BHe⁶⁺ at a bond length of 0.8, lowest π state: bounding the mean distance from the nucleus of charge 2 from both sides by a moment bootstrap

An electron moves around two fixed nuclei on the z axis: A, of charge 5, at z = −0.4, and B, of charge 2, at z = 0.4. The boron nucleus is A, not B. The electron's distances are a from A and b from B. E is the lowest level with angular momentum 1 about the z axis. In atomic units, without the constant Coulomb energy between A and B,
  H = −∇²/2 + V, with V = −5/a − 2/b.
Take it as known from a trial state that E ≤ −5.07859. The trial state's other means are not bounds, however. The task is to bound the mean distance from the nucleus of charge 2 in the exact state, without a basis set.

The configurations are |a − b| ≤ 0.8 ≤ a + b. Let c = (a² + b² − 0.64)/(2ab), the cosine of the angle between the directions to A and B. The lowest state is unique and has no nodes beyond those that its symmetry forces, so it is χ times a function of a and b, where χ = x + iy. As ∇²χ = 0, ∇²(χf) = χΔf, where Δf = ∇²f + 2∇χ·∇f/χ. Then
  |∇a|² = 1, |∇b|² = 1, ∇a·∇b = c, Δa = 4/a, Δb = 4/b.
The quantity to bound is the mean of O = b. In the trial state, which comes from a large variational calculation, this mean is about 1.078 (computed).

Let ψ be the lowest state, ⟨X⟩ the mean of X with weight |ψ|², and g = ∇ ln(ψ/χ). For any function f, ⟨f(H − E)⟩ = 0, which after integrating by parts reads
  ⟨f|g|²/2 + f(V − E) − Δf/4⟩ = 0.
For any vector field Y, integrating by parts gives
  ⟨Y·g + div Y/2⟩ = 0,
where div includes the weight |χ|², so that div(h∇v) = ∇h·∇v + hΔv. Here Y and ∇f must stay bounded near the charges, have no jumps, and grow at most like a power, so that no boundary term is left. The bootstrap keeps a few of these identities, forgets that they come from a wave function, and allows any probability distribution of the configuration and of g that satisfies them. The bound is the most extreme mean of any allowed distribution. An identity that this distribution already satisfies can't improve it alone. One that it violates may not either, if other distributions tie with it. To prove a bound, add the identities with multipliers, so that f and Y become sums. Completing the square in g gives
  ⟨f(V − E) − Δf/4 + div Y/2 − |Y|²/(2f)⟩ ≤ 0, provided that f ≥ 0.
As f ≥ 0, this stays true with E raised to −5.07859. Call the function in these brackets U. Then if O + U ≥ C everywhere, ⟨O⟩ ≥ C, and if O − U ≤ C everywhere, ⟨O⟩ ≤ C. “Proved” means that this was verified rigorously for all configurations by Bernstein subdivision. Proved bounds are rounded outwards. Limits are for ε → 0⁺, and a vanishing probability can still add to a mean that is large there. The distributions are rounded, so they meet even the kept identities only to within about 3% of their terms.

Each round scans a list of 26 simple identities (27 for the upper bound) for single additions, taking each f with its matching Y. It also looks for groups, by adding all the identities up to some degree and, if they gain, dropping the least useful in turn. It sets aside additions that gain too little, are numerically doubtful, or would bring more than 6 new identities or 14 in all. Of the rest it keeps the one with the largest estimate of ln(old gap/new gap)/(n + 1), even if another has a better bound. Here n is the number of identities added, and the gap is to the trial state's mean of O. Any other additions shown are picked afterwards, and only if their bounds are worse and don't nearly tie. The tests on the distributions also come afterwards, and play no part in the choice.

First the lower bound. Start with (1), (2) and (3):
  (1) f = 1: ⟨|g|²⟩/2 − 5⟨1/a⟩ − 2⟨1/b⟩ − E = 0.
  (2) Y = ∇a: ⟨∇a·g⟩ + 2⟨1/a⟩ = 0.
  (3) Y = ∇b: ⟨∇b·g⟩ + 2⟨1/b⟩ = 0.
With f = 0.036 and Y = 0.09∇a + 0.1∇b, ⟨O⟩ ≥ 0.39 is proved.

Round 1. Some of the candidate identities:
  (4) f = a: ⟨a|g|²⟩/2 − ⟨1/a⟩ − 5 − 2⟨a/b⟩ − E⟨a⟩ = 0.
  (5) Y = a∇a: ⟨a∇a·g⟩ + 5/2 = 0.
  (6) f = a³: ⟨a³|g|²⟩/2 − 9⟨a⟩/2 − 2⟨a³/b⟩ − 5⟨a²⟩ − E⟨a³⟩ = 0.
  (7) Y = a³∇a: ⟨a³∇a·g⟩ + 7⟨a²⟩/2 = 0.
  (8) Y = a³∇b: ⟨a³∇b·g⟩ + 2⟨a³/b⟩ + 3⟨a²c⟩/2 = 0.
  (9) Y = a∇b: ⟨a∇b·g⟩ + 2⟨a/b⟩ + ⟨c⟩/2 = 0.
  (10) f = b: ⟨b|g|²⟩/2 − ⟨1/b⟩ − 2 − 5⟨b/a⟩ − E⟨b⟩ = 0.
  (11) Y = b∇a: ⟨b∇a·g⟩ + 2⟨b/a⟩ + ⟨c⟩/2 = 0.
  (12) Y = b∇b: ⟨b∇b·g⟩ + 5/2 = 0.
Adding identities to those kept so far would give (computed):
  (6), (7) and (8): ⟨O⟩ ≥ 0.78
  (4), (5) and (9): ⟨O⟩ ≥ 0.92
  (10), (11) and (12): ⟨O⟩ ≥ 0.66
Keep (4), (5) and (9). Leaving one of them out would give, for example (computed):
  (4) and (5) alone: ⟨O⟩ ≥ 0.63
  (4) and (9) alone: ⟨O⟩ ≥ 0.87
With f = 0.734 + 0.04a and Y = (2.14 − 0.5a)∇a + (0.16 + 0.8a)∇b, ⟨O⟩ ≥ 0.917 is proved.
The allowed distribution with the smallest ⟨O⟩ is about this one (computed), which no wave function has:
  probability 0.806 at a = 0.61, b = 0.95 (on the side of A), with g = −2.42∇a − 0.854∇b
  probability 0.17 at a = 1.56, b = 0.76 (on the axis, on the side of B), with g = −1.71∇a − 1.77∇b
  probability 0.024 at a = 0.5, b = 0.3 (between A and B, on the side of B), with g = −2.51∇a − 0.74∇b
  probability 0.018ε at a = 1/ε + 0.8, b = 1/ε (far away, on the axis, on the side of B), with g = 12.5∇a − 20∇b

Round 2. Some of the candidate identities, tested on this distribution with E = −5.07859:
  (13) f = a²: ⟨a²|g|²⟩/2 − 5/2 − 2⟨a²/b⟩ − 5⟨a⟩ − E⟨a²⟩ = 0.
    Here the left side tends to +∞.
  (14) Y = a²∇a: ⟨a²∇a·g⟩ + 3⟨a⟩ = 0.
    Here the left side tends to −∞.
  (15) Y = a²∇b: ⟨a²∇b·g⟩ + 2⟨a²/b⟩ + ⟨ac⟩ = 0.
    Here the left side tends to −∞.
  (10) as above.
    Here the left side is 4.69 − 1.15 − 2.00 − 6.76 + 4.67 ≈ −0.55.
  (11) as above.
    Here the left side is −2.81 + 2.70 + 0.29 ≈ 0.18.
  (12) as above.
    Here the left side is −2.24 + 2.50 ≈ 0.26.
Adding identities to those kept so far would give (computed):
  (13), (14) and (15): ⟨O⟩ ≥ 0.982
  (10), (11) and (12): ⟨O⟩ ≥ 0.947
  (11): ⟨O⟩ ≥ 0.941
Keep (13), (14) and (15). Leaving one of them out would give, for example (computed):
  (13) and (15) alone: ⟨O⟩ ≥ 0.978
  (13) and (14) alone: ⟨O⟩ ≥ 0.970
With f = 0.7687 + 0.02a + 0.02a² and Y = (2 − 0.04a − 0.25a²)∇a + (0.23 + 0.6a + 0.2a²)∇b, ⟨O⟩ ≥ 0.978 is proved.
The allowed distribution with the smallest ⟨O⟩ is about this one (computed), which no wave function has:
  probability 0.47 at a = 1.22, b = 1.02 (on the side of B), with g = −1.92∇a − 1.53∇b
  probability 0.29 at a = 0.44, b = 1.24 (on the axis, on the side of A), with g = −2.48∇a − 0.68∇b
  probability 0.14 at a = 0.67, b = 0.8 (on the side of A), with g = −2.35∇a − 0.912∇b
  probability 0.1 at a = 0.5, b = 0.3 (between A and B, on the side of B), with g = −2.45∇a − 0.74∇b

Round 3. Some of the candidate identities, tested on this distribution with E = −5.07859:
  (10) as above.
    Here the left side is 4.81 − 1.20 − 2.00 − 7.19 + 4.98 ≈ −0.60.
  (16) Y = ab∇a: ⟨ab∇a·g⟩ + 5⟨b⟩/2 + ⟨ac⟩/2 = 0.
    Here the left side is −2.53 + 2.45 + 0.28 ≈ 0.20.
  (17) Y = b²∇b: ⟨b²∇b·g⟩ + 3⟨b⟩ = 0.
    Here the left side is −3.02 + 2.94 ≈ −0.08.
  (12) as above.
    Here the left side is −2.73 + 2.50 ≈ −0.23.
  (11) as above.
    Here the left side is −2.97 + 2.87 + 0.30 ≈ 0.20.
Adding identities to those kept so far would give (computed):
  (16): ⟨O⟩ ≥ 1.003
  (17): no gain (meaning under about 1% of what is left to gain)
  (10) and (12): ⟨O⟩ ≥ 1.032
  (11): ⟨O⟩ ≥ 1.007
Keep (10) and (12). Leaving one of them out would give, for example (computed):
  (10) alone: ⟨O⟩ ≥ 1.008
  (12) alone: ⟨O⟩ ≥ 0.990
With f = 1.3903 − 0.31a − 0.13b + 0.05a² and Y = (3.083 − 0.9a − 0.1a²)∇a + (0.67 + 0.48a − 0.2b + 0.09a²)∇b, ⟨O⟩ ≥ 1.03 is proved.
The allowed distribution with the smallest ⟨O⟩ is about this one (computed), which no wave function has:
  probability 0.435 at a = 0.48, b = 0.88 (on the side of A), with g = −2.31∇a − 0.65∇b
  probability 0.27 at a = 1.22, b = 1.15 (on the side of B), with g = −1.96∇a − 1.24∇b
  probability 0.21 at a = 1, b = 0.8 (on the side of B), with g = −2.03∇a − 1.05∇b
  probability 0.074 at a = 1.47, b = 2.27 (on the axis, on the side of A), with g = −2.07∇a − 1.49∇b
  probability 0.011 at a = 0.9, b = 0.1 (on the axis, on the side of B), with g = −1.92∇a − 1.01∇b

Round 4. Some of the candidate identities, tested on this distribution with E = −5.07859:
  (18) Y = b²∇a: ⟨b²∇a·g⟩ + 2⟨b²/a⟩ + ⟨bc⟩ = 0.
    Here the left side is −3.63 + 2.78 + 0.68 ≈ −0.17.
  (19) Y = ab∇b: ⟨ab∇b·g⟩ + 5⟨a⟩/2 + ⟨bc⟩/2 = 0.
    Here the left side is −2.62 + 2.17 + 0.34 ≈ −0.11.
Adding identities to those kept so far would give (computed):
  (18): ⟨O⟩ ≥ 1.037
  (19): ⟨O⟩ ≥ 1.046
Keep (19). With f = 1.362 − 0.285a − 0.22b + 0.063a² and Y = (2.83 − 0.9a + 0.05a²)∇a + (0.71 + 0.33a − 0.14b + 0.15a² − 0.2ab)∇b, ⟨O⟩ ≥ 1.044 is proved.

Now the upper bound. Start with (1), (2) and (3).
No bound is found with these alone, so the search first adds (10) and (11).
With f = 0.512b and Y = 1.28b∇a + 0.3∇b, ⟨O⟩ ≤ 1.134 is proved.
The allowed distribution with the largest ⟨O⟩ is about this one (computed), which no wave function has:
  probability 0.651 at a = 1.3, b = 0.5 (on the axis, on the side of B), with g = −2.5∇a − 1.17∇b
  probability 0.17 at a = 2, b = 1.2 (on the axis, on the side of B), with g = −2.5∇a − 0.49∇b
  probability 0.17 at a = 1.2, b = 2 (on the axis, on the side of A), with g = −2.5∇a − 0.29∇b
  probability 0.009 at a = 0.838, b = 0.038 (on the axis, on the side of B), with g = −2.5∇a − 15.4∇b
  probability ε at a = ε, b = 0.8 + ε (at A), with g = −2.5∇a − 0.73∇b
  probability 0.26ε at a = 1/ε + 0.8, b = 1/ε (far away, on the axis, on the side of B), with g = −2.5∇a

Round 1. Some of the candidate identities, tested on this distribution with E = −5.07859:
  (9) as above.
    Here the left side is −5.48 + 4.55 + 0.50 ≈ −0.43.
  (5) as above.
    Here the left side is −5.48 + 2.50 ≈ −2.98.
Adding identities to those kept so far would give (computed):
  (9): no gain
  (5): ⟨O⟩ ≤ 1.095
Keep (5). With f = 0.0313 + 0.5943b and Y = (0.003 − 0.035a + 1.58b)∇a + 0.391∇b, ⟨O⟩ ≤ 1.095 is proved.
The allowed distribution with the largest ⟨O⟩ is about this one (computed), which no wave function has:
  probability 0.37 at a = 0.7, b = 1.13 (on the side of A), with g = −2.51∇a − 0.56∇b
  probability 0.36 at a = 1.03, b = 0.73 (on the side of B), with g = −2.41∇a − 0.841∇b
  probability 0.22 at a = 1.05, b = 1.85 (on the axis, on the side of A), with g = −2.56∇a − 0.35∇b
  probability 0.05 at a = 0.6, b = 0.2 (between A and B, on the side of B), with g = −1.98∇a − 2.6∇b
  probability 0.2ε at a = ε, b = 0.8 + ε (at A), with g = −2.5∇a − 0.772∇b

Round 2. Some of the candidate identities, tested on this distribution with E = −5.07859:
  (20) f = b²: ⟨b²|g|²⟩/2 − 5/2 − 5⟨b²/a⟩ − 2⟨b⟩ − E⟨b²⟩ = 0.
    Here the left side is 6.10 − 2.50 − 8.55 − 2.20 + 7.21 ≈ 0.06.
  (18) as above.
    Here the left side is −4.13 + 3.42 + 0.86 ≈ 0.15.
  (17) as above.
    Here the left side is −3.76 + 3.29 ≈ −0.47.
  (4) as above.
    Here the left side is 3.78 − 1.37 − 5.00 − 2.02 + 4.52 ≈ −0.09.
  (9) as above.
    Here the left side is −2.18 + 2.02 + 0.33 ≈ 0.17.
  (21) f = ab: ⟨ab|g|²⟩/2 − ⟨a/b⟩ − ⟨b/a⟩ − 2⟨a⟩ − 5⟨b⟩ − ⟨c⟩/2 − E⟨ab⟩ = 0.
    Here the left side is 4.30 − 1.01 − 1.42 − 1.78 − 5.49 − 0.33 + 5.06 ≈ −0.67.
  (16) as above.
    Here the left side is −2.89 + 2.74 + 0.31 ≈ 0.16.
  (19) as above.
    Here the left side is −2.58 + 2.23 + 0.43 ≈ 0.08.
Adding identities to those kept so far would give (computed):
  (17), (18) and (20): ⟨O⟩ ≤ 1.0889
  (4) and (9): ⟨O⟩ ≤ 1.0935
  (16), (19) and (21): ⟨O⟩ ≤ 1.0945
Keep (17), (18) and (20). Leaving one of them out would give, for example (computed):
  (17) and (20) alone: ⟨O⟩ ≤ 1.0943
  (18) and (20) alone: ⟨O⟩ ≤ 1.0916
With f = 0.0686 + 0.4096b + 0.075b² and Y = (0.126 − 0.02a + 1.08b + 0.19b²)∇a + (0.287 + 0.04b²)∇b, ⟨O⟩ ≤ 1.0892 is proved.
The allowed distribution with the largest ⟨O⟩ is about this one (computed), which no wave function has:
  probability 0.748 at a = 0.84, b = 0.97 (on the side of A), with g = −2.49∇a − 0.61∇b
  probability 0.17 at a = 1.1, b = 1.9 (on the axis, on the side of A), with g = −2.54∇a − 0.39∇b
  probability 0.047 at a = 0.135, b = 0.665 (between A and B, on the side of A), with g = −2.47∇a − 0.814∇b
  probability 0.035 at a = 1.04, b = 0.24 (on the axis, on the side of B), with g = −2.19∇a − 1.69∇b

Round 3. Some of the candidate identities, tested on this distribution with E = −5.07859:
  (4) as above.
    Here the left side is 3.74 − 1.43 − 5.00 − 1.81 + 4.36 ≈ −0.14.
  (9) as above.
    Here the left side is −2.03 + 1.81 + 0.31 ≈ 0.09.
  (12) as above.
    Here the left side is −2.49 + 2.50 ≈ 0.01.
Adding identities to those kept so far would give (computed):
  (4): ⟨O⟩ ≤ 1.0864
  (9): ⟨O⟩ ≤ 1.0882
  (12): ⟨O⟩ ≤ 1.0884
Keep (4). With f = 0.2036 − 0.05a + 0.42b + 0.098b² and Y = (0.388 − 0.17a + 1.174b + 0.24b²)∇a + (0.382 + 0.05b²)∇b, ⟨O⟩ ≤ 1.0868 is proved.
One more round was tried, but did not end in a better proved bound.

Together, 1.044 ≤ ⟨O⟩ ≤ 1.0868.